Two-electron density-matrix bounds for triplet VCl, (4e, 6o)

The bond length is set to 2.15 Å. H is the Coulomb Hamiltonian of 4 electrons in the 6 natural orbitals of a ³A₂ CASSCF/cc-pVTZ solution, with 18 inner orbitals (10 a₁, 4 b₁, 4 b₂) kept full. This finite model is defined by its integrals in double precision, and its lower bounds say nothing about the continuum.

Orbitals (C2v labels; main atomic weights):
1 (a₁): σ on V; V 4s 50%, V 3d 43%
2 (a₁), 3 (a₂): V 3dδ
4 (a₁): σ on V; V 3d 50%, V 4s 31%, non-valence 12%
5 (b₁), 6 (b₂): V 3dπ

The determinant Φ with occupations |211000⟩ and unpaired spins up lies at −1402.3728 hartree. E is H's lowest triplet eigenvalue, in millihartree (mEh) from there, and −E will be called the correlation energy. How closely does each positivity condition bound E, and what does it forbid?

Energy bounds are rounded outwards (lower ones down, upper ones up). The gaps and percentages that follow come from the printed numbers, and are rounded down where marked ≥.

⟨H⟩ is linear in the one- and two-electron density matrices (the moments), so its minimum under conditions that every state obeys is a lower bound, here certified in interval arithmetic. The minimizing moments are called the optimum. With annihilators a, occupations n = a†a and their total N, ⟨B†B⟩ ≥ 0 for any linear combination B of monomials aa (D), a†a† (Q) or a†a (G). For aaa (T1) or a†aa (T2), the three-electron terms cancel in ⟨B†B + BB†⟩ ≥ 0. With S_z = S = 1, the sum rules are ⟨X(N↑ − 3)⟩ = ⟨X(N↓ − 1)⟩ = ⟨XS₊⟩ = 0 for X = 1 or a†a. They fix 3 ↑↑, 3 ↑↓ and 0 ↓↓ electron pairs, and 3, 15 and 10 hole pairs. The 276 distinct moments fill blocks of these sizes.
operators | A₁ | A₂ | B₁ | B₂
D, Q, ΔS_z = 0 | 12 | 8 | 8 | 8
D, Q, ΔS_z = ±1 | 3 | 4 | 4 | 4
G, ΔS_z = 0 | 24 | 16 | 16 | 16
G, ΔS_z = ±1 | 12 | 8 | 8 | 8
T1, ΔS_z = ±1/2 | 21 | 23 | 23 | 23
T1, ΔS_z = ±3/2 | 2 | 6 | 6 | 6
T2, ΔS_z = ±1/2 | 81 | 75 | 75 | 75
T2, ΔS_z = ±3/2 | 21 | 23 | 23 | 23

H couples Φ by V = 32 mEh to a function with occupations |111100⟩ that lies Δ = 2 above it, so those two alone reach about Δ/2 − √(V² + Δ²/4) = −31. Full CI (28 ³A₂ functions) gives a state Ψ with the leading weights |211000⟩ 0.443, |111100⟩ 0.281, |011200⟩ 0.193, |200011⟩ 0.045, |100111⟩ 0.022, |000211⟩ 0.015 and occupations 1.280, 0.917, 0.917, 0.720, 0.083, 0.083. With such a weight, Φ may lie well above the Hartree–Fock determinant, which would make relative gaps look smaller. Another triplet lies only about 5.4 mEh higher, so an optimum may resemble a mixture of states more than Ψ. Ψ proves E ≤ −97.6174 and is numerically exact, so a lower bound's gap to that is its own slack. Among cheaper upper bounds, CISD (17 functions) gives −92.1 and CISDT (27 functions) gives −94.3, with excitations counted by orbital occupations.

In the ladder, Pauli caps each spin orbital at one electron. An eigenvalue is the least value of a condition's mean square over B with coefficients of norm 1, and the last column has those below −10⁻⁵ of the next two conditions, at each optimum.
conditions | E ≥ | gap | gap over −E | seconds | eigenvalues
D | −231.1 | 133.4826 | 137% | 0.04 | Q −1.0, G −1.6
D+Pauli | −192.8 | 95.1826 | 98% | 0.05 | Q −0.60, G −1.1
DQ | −120.6 | 22.9826 | 24% | 0.07 | G −0.28, T1 −0.32
DG | −113.11 | 15.4926 | 16% | 0.2 | Q −0.13, T1 −0.17
DQG | −109.67 | 12.0526 | 12% | 0.2 | T1 −0.088, T2 −0.17
DQG+T1 | −100.40 | 2.7826 | 2.9% | 0.3 | T2 −0.044
DQG+T2 | −97.6272 | 0.0098 | 0.010% | 1.0 | T1 −0.00008
DQG+T1+T2 | −97.6264 | 0.0090 | 0.0092% | 1.2 | –

The D+Pauli optimum violates Q, for example on orbitals 2, 3 [V 3dδ]. For B = a†₂↑a†₃↑, B†B = (1−n₂↑)(1−n₃↑) = 1 − n₂↑ − n₃↑ + n₂↑n₃↑ has the mean 0.082 in Ψ, but −0.500 in that optimum. In all, Q closes 76% of the D+Pauli gap. Imposing this inequality alone gives E ≥ −188.2, or 6.4% of the gain from Q. All of Q on these 2 orbitals gives E ≥ −188.2, or 6.4% of that gain.

The DQ optimum violates G, for example on orbitals 3 [V 3dδ] and 4 [σ on V]. For B = a†₄↑a₃↓, B†B = n₃↓(1−n₄↑) = n₃↓ − n₃↓n₄↑ has the rounded mean 0.000 in Ψ, but −0.038 in that optimum. In all, G closes 48% of the DQ gap. Imposing this inequality alone gains next to nothing. All of G on these 2 orbitals gains next to nothing.

The DG optimum violates Q, for example on orbitals 2, 3 [V 3dδ] and 5, 6 [V 3dπ]. Take B₁ = a†₅↑a†₆↑ and B₂ = a†₂↑a†₃↑.
rounded mean of | Ψ | DG
B₁†B₁ = (1−n₅↑)(1−n₆↑) = 1 − n₅↑ − n₆↑ + n₅↑n₆↑ | 0.917 | 0.239
B₂†B₂ = (1−n₂↑)(1−n₃↑) = 1 − n₂↑ − n₃↑ + n₂↑n₃↑ | 0.082 | −0.026
B₁†B₂ = a₆↑a₅↑a†₂↑a†₃↑ = a†₂↑a†₃↑a₆↑a₅↑ | −0.235 | −0.200
The last column's −0.026 for B₂ is already impossible, and the cross term makes it worse. For B = B₁ + B₂, ⟨B†B⟩ = 0.239 − 0.026 − 2×0.200 = −0.187, against 0.529 in Ψ. In all, Q closes 22% of the DG gap. Imposing this 2×2 block alone gives E ≥ −112.31, or 23% of the gain from Q. All of Q on these 4 orbitals gives E ≥ −112.31, or 23% of that gain.

The DQG optimum violates T1, for example on orbitals 2, 3 [V 3dδ] and 5, 6 [V 3dπ]. Take B₁ = a₆↑a₅↑a₃↓ and B₂ = a₃↓a₃↑a₂↑ (braces are anticommutators).
rounded mean of | Ψ | DQG
{B₁†, B₁} = n₃↓n₅↑n₆↑ + (1−n₃↓)(1−n₅↑)(1−n₆↑) = 1 − n₃↓ − n₅↑ − n₆↑ + n₃↓n₅↑ + n₃↓n₆↑ + n₅↑n₆↑ | 0.847 | 0.370
{B₂†, B₂} = n₂↑n₃↑n₃↓ + (1−n₂↑)(1−n₃↑)(1−n₃↓) | 0.082 | 0.003
{B₁†, B₂} = [n₃↓ + (1−n₃↓)]a†₅↑a†₆↑a₃↑a₂↑ = a†₅↑a†₆↑a₃↑a₂↑ | −0.235 | −0.155
In the last column the cross term's size exceeds the Cauchy–Schwarz limit √(0.370×0.003) = 0.033. For B = B₁ + 2B₂, ⟨B†B + BB†⟩ = 0.370 + 4×0.003 − 4×0.155 = −0.238, against 0.235 in Ψ. In all, T1 closes 77% of the DQG gap. Imposing this 2×2 block alone gives E ≥ −108.57, or 12% of the gain from T1. All of T1 on these 4 orbitals gives E ≥ −106.18, or 38% of that gain.

The DQG optimum violates T2, for example on orbitals 1 [σ on V], 2, 3 [V 3dδ] and 4 [σ on V]. Take B₁ = a†₄↓a₃↑a₂↑ and B₂ = a†₁↓a₃↑a₂↑.
rounded mean of | Ψ | DQG
{B₁†, B₁} = n₂↑n₃↑(1−n₄↓) + (1−n₂↑)(1−n₃↑)n₄↓ = n₄↓ + n₂↑n₃↑ − n₂↑n₄↓ − n₃↑n₄↓ | 0.536 | 0.217
{B₂†, B₂} = (1−n₁↓)n₂↑n₃↑ + n₁↓(1−n₂↑)(1−n₃↑) | 0.313 | 0.105
{B₁†, B₂} = −[n₂↑n₃↑ − (1−n₂↑)(1−n₃↑)]a†₁↓a₄↓ = (1 − n₂↑ − n₃↑)a†₁↓a₄↓ | −0.267 | −0.181
In the last column the cross term's size exceeds the Cauchy–Schwarz limit √(0.217×0.105) = 0.151. For B = B₁ + B₂, ⟨B†B + BB†⟩ = 0.217 + 0.105 − 2×0.181 = −0.040, against 0.315 in Ψ. In all, T2 closes 99.9% of the DQG gap. Imposing this 2×2 block alone gives E ≥ −109.59, or 0.7% of the gain from T2. All of T2 on these 4 orbitals gives E ≥ −109.43, or 2.0% of that gain.

The DQG+T1 optimum violates T2, for example on orbitals 1, 4 [σ on V] and 5 [V 3dπ]. Take B₁ = a†₅↑a₁↓a₁↑, B₂ = a†₅↑a₄↓a₄↑, B₃ = a†₅↑a₄↑a₁↓ and B₄ = a†₅↓a₄↓a₁↓.
rounded mean of | Ψ | DQG+T1
{B₁†, B₁} = n₁↑n₁↓(1−n₅↑) + (1−n₁↑)(1−n₁↓)n₅↑ = n₅↑ + n₁↑n₁↓ − n₁↑n₅↑ − n₁↓n₅↑ | 0.45862 | 0.39647
{B₂†, B₂} = n₄↑n₄↓(1−n₅↑) + (1−n₄↑)(1−n₄↓)n₅↑ | 0.23910 | 0.26482
{B₃†, B₃} = n₁↓n₄↑(1−n₅↑) + (1−n₁↓)(1−n₄↑)n₅↑ | 0.07745 | 0.11803
{B₄†, B₄} = n₁↓n₄↓(1−n₅↓) + (1−n₁↓)(1−n₄↓)n₅↓ | 0.00551 | 0.03008
{B₁†, B₂} = [(1−n₅↑) + n₅↑]a†₁↑a†₁↓a₄↓a₄↑ = a†₁↑a†₁↓a₄↓a₄↑ | −0.31916 | −0.24404
{B₁†, B₃} = −[n₁↓(1−n₅↑) − (1−n₁↓)n₅↑]a†₁↑a₄↑ = −(n₁↓ − n₅↑)a†₁↑a₄↑ | 0.16780 | 0.13849
{B₁†, B₄} = [n₁↓ + (1−n₁↓)]a†₁↑a†₅↓a₅↑a₄↓ = a†₁↑a†₅↓a₅↑a₄↓ | −0.00911 | −0.03487
{B₂†, B₃} = −[n₄↑(1−n₅↑) − (1−n₄↑)n₅↑]a†₄↓a₁↓ = −(n₄↑ − n₅↑)a†₄↓a₁↓ | −0.10059 | −0.02159
{B₂†, B₄} = −[n₄↓ + (1−n₄↓)]a†₄↑a†₅↓a₅↑a₁↓ = −a†₄↑a†₅↓a₅↑a₁↓ | 0.01569 | 0.03816
{B₃†, B₄} = −[n₁↓ + (1−n₁↓)]a†₄↑a†₅↓a₅↑a₄↓ = −a†₄↑a†₅↓a₅↑a₄↓ | 0.00576 | 0.02638
For B = 5B₁ + 3B₂ − 7B₃ + 8B₄, the last column gives ⟨B†B + BB†⟩ = 25×0.39647 + 9×0.26482 + 49×0.11803 + 64×0.03008 − 30×0.24404 − 70×0.13849 − 80×0.03487 + 42×0.02159 + 48×0.03816 − 112×0.02638 = −0.01748, against 0.04827 in Ψ. In all, T2 closes 99.7% of the DQG+T1 gap. Imposing this 4×4 block alone gains next to nothing. All of T2 on these 3 orbitals gains next to nothing.

The optima's moments, here and above, are uncertified. In this selection, n with no arrow counts both spins, and S is an orbital's spin.
rounded mean of | Ψ | DQG+T1+T2 | DQG+T1 | DQG | DQ
n₁ | 1.280 | 1.279 | 1.131 | 1.034 | 1.004
n₂, n₃ | 0.917 | 0.917 | 0.831 | 0.733 | 0.759
n₄ | 0.720 | 0.719 | 0.667 | 0.624 | 0.707
n₅, n₆ | 0.083 | 0.085 | 0.270 | 0.437 | 0.386
a†₄↑a†₄↓a₁↓a₁↑ | −0.319 | −0.319 | −0.244 | −0.204 | −0.144
a†₅↑a†₅↓a₁↓a₁↑ | −0.004 | −0.004 | −0.004 | −0.005 | 0.020
S₂·S₃ | 0.229 | 0.229 | 0.180 | 0.102 | 0.096
S₁·S₄ | 0.076 | 0.075 | 0.066 | 0.051 | 0.006

So −97.6264 ≤ E ≤ −97.6174. CISD provably holds at least 92.1/109.67 ≥ 83.9% of the correlation energy by DQG, and 92.1/97.6264 ≥ 94.3% by DQG+T1+T2.